3 to 6 fermions held together by a power-law potential in one dimension

N identical fermions move in the one-dimensional continuum at zero total momentum, with H = Σpᵢ²/2m + Σv(rᵢⱼ) over all pairs and v(r) = r^(5/2). Units are ħ = m = 1. All have the same spin. Bound the bottom E of the spectrum for N = 3, 5 and 6.

Bounds are rounded outwards (lower ones down, upper ones up), with each boson energy in the summary rounded up. Gaps come from the printed numbers.

Pairs. At zero total momentum H is the sum over pairs of ap² + v with a = 2/N (Hall–Post), so an even pair is above that operator's lowest even level, and an odd pair above its lowest odd one. Here every pair is odd.
Stars. H is also half the sum, over each choice of a central particle, of the others moving independently around it in ap² + v with a = 1/(N − 1) (Lévy-Leblond). They must fill its levels by Pauli's rule. Let Fₙ be the sum of the lowest n, and F′ₙ the same for particles that must vanish at the centre, which see each odd level twice. A spin state with n particles then contributes [(N − n)Fₙ + nF′ₙ₋₁]/2.
Upper bounds come from determinants of oscillator orbitals, the lowest being exp(−r²/2s). With Q quanta, their internal kinetic energy is (Q + (1/2)(N − 1))/2s, and their potential energy is a sum of Talmi integrals Iₖ, the means of v in the densities r²ᵏ exp(−r²/2s). As v is convex in r², any tangent α + λr² lies below it, and that solvable problem bounds E from the same side (envelope theory).

N = 3. At a = 2/3 the even and odd levels are at least 0.805 and 2.588. So E ≥ 3 × 2.588 ≥ 7.764. At a = 1/2 the lowest states are at or above 0.686, 2.205 and 3.896, so E ≥ 1.5 F′₂ = 1.5 × 4.410 ≥ 6.615. The determinant has Q = 3 and ⟨H⟩ = 2/s + (27/8)I₁ − (9/4)I₂ + (15/8)I₃. At s = 0.333, I₀, I₁, … ≈ 0.31197, 1.0919, 2.0018, 3.0027, so ⟨H⟩ ≈ 6.0060 + 4.8112 and E ≤ 10.818. The tangent at r = 1.18 has α ≈ −0.37813 and λ ≈ 1.3578, so E ≥ 3α + 4√(6λ) ≥ 10.282.

N = 5. At a = 2/5 the even and odd levels are at least 0.606 and 1.948. So E ≥ 10 × 1.948 ≥ 19.48. At a = 1/4 the lowest states are at or above 0.466, 1.500, 2.651, 3.848 and 5.088, so E ≥ 2.5 F′₄ = 2.5 × 10.696 ≥ 26.74. The determinant has Q = 10 and ⟨H⟩ ≈ 6/s + 107.756 s^(5/4). At s = 0.251, ⟨H⟩ ≈ 23.904 + 19.144 and E ≤ 43.05. The tangent at r = 1.26 has α ≈ −0.4455 and λ ≈ 1.403, so E ≥ 10α + 12√(10λ) ≥ 40.49.

N = 6. At a = 1/3 the even and odd levels are at least 0.547 and 1.761. So E ≥ 15 × 1.761 ≥ 26.41. At a = 1/5 the lowest states are at or above 0.412, 1.325, 2.342, 3.399, 4.495 and 5.616, so E ≥ 3 F′₅ = 3 × 15.064 ≥ 45.19. The determinant has Q = 15 and ⟨H⟩ ≈ 8.75/s + 197.3 s^(5/4). At s = 0.227, ⟨H⟩ ≈ 38.55 + 30.91 and E ≤ 69.46. The tangent at r = 1.3 has α ≈ −0.4817 and λ ≈ 1.425, so E ≥ 15α + 17.5√(12λ) ≥ 65.14.

Summary. The first bound puts every pair in the even level. The gap is between the best lower bound and the upper one, relative to the trial state's kinetic energy.
N | no Pauli rule | parity | stars | envelope | upper bound | gap
3 | 2.415 | 7.764 | 6.615 | 10.282 | 10.818 | 8.9% (envelope)
5 | 6.06 | 19.48 | 26.74 | 40.49 | 43.05 | 11% (envelope)
6 | 8.20 | 26.41 | 45.19 | 65.14 | 69.46 | 11% (envelope)
Subtracting the energy of a Gaussian state of as many bosons proves that antisymmetry costs at least 10.282 − 2.419 = 7.863 for N = 3, 40.49 − 6.08 = 34.41 for N = 5 and 65.14 − 8.23 = 56.91 for N = 6.